Casimir bounds for Cr₁₄ as a hexagonal trapezohedron

All 14 sites are Cr³⁺ (s = 3/2). H = Σ J Sᵢ·Sⱼ over 24 bonds (model values, cm⁻¹):
J = 20 on 1–2, 1–12, 2–3, 3–4, 4–5, 5–6, 6–7, 7–8, 8–9, 9–10, 10–11, 11–12
J = 12 on 1–13, 2–14, 3–13, 4–14, 5–13, 6–14, 7–13, 8–14, 9–13, 10–14, 11–13, 12–14
Bound E₀, the lowest of its 2.7×10⁸ energies, by splitting H into solvable pieces.

Bounds are rounded outwards (lower ones down, upper ones up). Gaps, the slack and its shares come from the printed numbers.

If H is a sum of pieces, E₀ is at least the sum of their lowest eigenvalues. S(A) sums the spins on the sites A, so S(A)² = Σ s(s+1) + 2Σ Sᵢ·Sⱼ. Two such spins of sizes a and b, coupled to c (written a ⊗ b → c), have S(A)·S(B) = [c(c+1) − a(a+1) − b(b+1)]/2. Images are under the 24 symmetries generated by (2 12)(3 11)(4 10)(5 9)(6 8) and (1 2 3 4 5 6 7 8 9 10 11 12)(13 14).

Minimizing each bond, E₀ ≥ −12×20×(3/2)×(3/2 + 1) − 12×12×(3/2)×(3/2 + 1) = −1440. That would need S₁₃·S(1,3,5,7,9,11) = −6×3.75 = −22.5, below its minimum −15.

A star is a site with some of its neighbours. A linear program shares the couplings among stars:
  2 S₁₃·S(1,3,5,7,9,11) ≥ −2×(3/2)×(9 + 1) = −30; likewise S₁₄·S(2,4,6,8,10,12)
  10 S₁·S(2,12,13) ≥ −10×(3/2)×(9/2 + 1) = −82.5 [12 images]
Pairs in several pieces get their full J: 2×10 = 20 on 1–2; 10 + 2 = 12 on 1–13 (and pairs equivalent by symmetry). So E₀ ≥ −2×30 − 12×82.5 = −1050. Bicliques such as S(1,3)·S(2,13) gain nothing.

Any state's mean energy bounds E₀ from above. A collinear state with 2, 4, 6, 8, 10, 12, 13 down satisfies every bond and gives −12×45 − 12×27 = −864. In a coupled state Sᵢ acts as gᵢS(A) (projection theorem), with g = 1 at first. Joining A to B adds the energy K times the product S(A)·S(B), where K = Σ J gᵢgⱼ over the bonds between them:
  Align S(2,12,13) to 9/2: g = 1/3.
  Align S(3,5) to 3: g = 1/2.
  Align S(4,6) to 3: g = 1/2.
  Align S(7,9,11,14) to 6: g = 1/4.
  S(7,9,11,14) with S₈, 6 ⊗ 3/2 → 9/2: product (24.75 − 42 − 3.75)/2 = −10.5, K = 2×20×(1/4) + 12×(1/4) = 13, energy −136.5; g scales by (42 − 10.5)/24.75 = 14/11 and −3/11.
  S(7,8,9,11,14) with S₁₀, 9/2 ⊗ 3/2 → 3: product (12 − 24.75 − 3.75)/2 = −8.25, K = 2×20×(7/22) + 12×(7/22) = 182/11, energy −136.5; g scales by (24.75 − 8.25)/12 = 11/8 and −3/8.
  S(3,5) with S(7…11,14), 3 ⊗ 3 → 6: product (42 − 12 − 12)/2 = 9, K = 0, energy 0; g scales by 1/2 and 1/2.
  S(3,5,7…11,14) with S(4,6), 6 ⊗ 3 → 3: product (12 − 42 − 12)/2 = −21, K = 3×20×(1/4)×(1/2) + 20×(7/32)×(1/2) + 2×12×(7/32)×(1/2) = 12.3125, energy −258.5625; g scales by (42 − 21)/12 = 7/4 and −3/4.
  S₁ with S(2,12,13), 3/2 ⊗ 9/2 → 3: product (12 − 3.75 − 24.75)/2 = −8.25, K = 2×20×(1/3) + 12×(1/3) = 52/3, energy −143; g scales by (3.75 − 8.25)/12 = −3/8 and 11/8.
  S(1,2,12,13) with S(3…11,14), 3 ⊗ 3 → 0: product (0 − 12 − 12)/2 = −12, K = 20×(7/16)×(11/24) + 5×12×(49/128)×(11/24) + 20×(49/128)×(11/24) + 2×12×(7/16)×(11/24) = 1463/64, energy −274.3125.
So E₀ ≤ −2×136.5 − 258.5625 − 143 − 274.3125 = −948.875, with S = 0.

method | certified E₀ | relative gap to −1005.0
24 bonds | ≥ −1440.0 | 43%
+ 162 stars | ≥ −1050.0 | 4.5%
+ 12 bicliques | ≥ −1050.0 | 4.5%
+ mixtures of S(A)², S(B)², S(A)·S(B) on pairs, ≤ 6 connected sites, stars or bicliques (<0.1 s) | ≥ −1050.0 | 4.5%
SDP, ⟨O†O⟩ ≥ 0 for O linear in the spins (9 moments, <0.1 s) | ≥ −1440.1 | 43%
SDP, O quadratic (231 moments, 0.4 s) | ≥ −1008.2 | 0.32%
collinear | ≤ −864.0 | 14%
coupled | ≤ −948.8 | 5.6%
matrix-product state (80 multiplets kept, S = 0, 2 s) | ≤ −1005.0 | 0

Uncertified ⟨Sᵢ·Sⱼ⟩, averaged over images, in the matrix-product state (coupled state in brackets): −2.76 (−2.56) on 1–2, −2.39 (−2.33) on 1–13. The last split's slack, −1005 + 1050 = 45, divides among its pieces by how far their means in that state (from unrounded correlations) exceed their minima:
piece | mean | minimum | share with images
10 S₁·S(2,12,13) | −78.98 | −82.5 | 94%
2 S₁₃·S(1,3,5,7,9,11) | −28.6 | −30 | 6%